The Neumann gap of a polyomino of 15 squares

· · A B ·
· C D E F
G H I J ·
K L M · ·
· N O · ·

With ∂ψ/∂n = 0 on the boundary of these 15 unit squares, the continuum −∇² has λ₁ = 0. Bound λ₂. How good are the upper bounds from its area and moments?

Bounds are rounded outwards (lower ones down, upper ones up). Widths and ratios come from the printed bounds.

Let m be the mean of ψ on a square. Over adjacent pairs, Σ(m − m′)² ≤ ∫|∇ψ|², and the variance within the squares is at most ∫|∇ψ|²/π². Adding the variances between and within them gives 1/λ₂ ≤ 1/a + 1/π², where a is the gap of the squares' graph Laplacian.

Dropping BE, CH, EJ, KL, LM and NO leaves a tree. Join every pair of squares by its path. By Cauchy–Schwarz, 15/a is at most the largest total length of the paths through one link.

link | smaller side | sizes | each side's summed distances to it | total length
DI | ABCDEF | 6, 9 | 7, 15 | 6×9 + 9×7 + 6×15 = 207
HI | GHKLN | 5, 10 | 6, 17 | 5×10 + 10×6 + 5×17 = 195
GH | GK | 2, 13 | 1, 30 | 2×13 + 13×1 + 2×30 = 99
HL | LN | 2, 13 | 1, 30 | 2×13 + 13×1 + 2×30 = 99
AD | AB | 2, 13 | 1, 28 | 2×13 + 13×1 + 2×28 = 95
DE | EF | 2, 13 | 1, 28 | 2×13 + 13×1 + 2×28 = 95
IM | MO | 2, 13 | 1, 25 | 2×13 + 13×1 + 2×25 = 89
GK | K | 1, 14 | 0, 43 | 14 + 43 = 57
LN | N | 1, 14 | 0, 43 | 14 + 43 = 57
AB | B | 1, 14 | 0, 41 | 14 + 41 = 55
EF | F | 1, 14 | 0, 41 | 14 + 41 = 55
MO | O | 1, 14 | 0, 38 | 14 + 38 = 52
CD | C | 1, 14 | 0, 30 | 14 + 30 = 44
IJ | J | 1, 14 | 0, 27 | 14 + 27 = 41

So a ≥ 5/69 and λ₂ ≥ 0.0719. The full Laplacian has the diagonal (2, 2, 2, 4, 4, 1, 2, 4, 4, 2, 2, 4, 3, 2, 2). With 0.28 taken off it, the pivots are 1.72, 1.14, 1.72, 2.26, 1.83, 0.174, 1.72, 2.07, 0.627, −18.2, 1.03, 2.04, 2.23, 1.14, 0.0047. Only J's is negative, so a > 0.28 and λ₂ ≥ 0.272. From above, try a bilinear ψ with these corner values:

  ·   ·  15  16  18   ·
  ·   2   8  14  17  18
−11  −5   1   8  14  19
−12 −11  −7   0   9   ·
−14 −15 −14 −13   ·   ·
  · −17 −17 −16   ·   ·

Summed from A to O, ∫|∇ψ|² = (220 + 52 + 510 + 508 + 252 + 76 + 172 + 448 + 678 + 600 + 58 + 228 + 732 + 40 + 60)/6 = 2317/3, ∫ψ² = (6424 + 9532 + 336 + 2416 + 6444 + 10438 + 3502 + 1312 + 348 + 2460 + 6112 + 5082 + 2958 + 8950 + 8130)/36 = 18611/9 and ∫ψ = −2. Without its mean, ψ gives λ₂ ≤ 0.374. On triangles of diameter h, Crouzeix–Raviart elements with Liu's correction, and conforming linear ones, give these lower and upper bounds:

h | edges | lower | upper | width/upper | time
1 | 100 | 0.301 | 0.374 | 20% | 6 ms
1/2 | 380 | 0.319 | 0.347 | 8.1% | 10 ms
1/4 | 1480 | 0.327 | 0.338 | 3.3% | 30 ms
1/8 | 5840 | 0.3304 | 0.3344 | 1.2% | 0.2 s (also bounding λ₃ to λ₆)

From the picture's lower left corner, the centroid is (23/10, 77/30), the variances of x and y are 131/100 and 1451/900, and their covariance is 46/75. So 3x + 4y, less its mean, gives λ₂ ≤ 0.478, which is 1.4 times the table's 0.3344. The disc of equal area (Szegő–Weinberger) gives 1.8412²π/15 ≤ 0.711, or 2.1 times.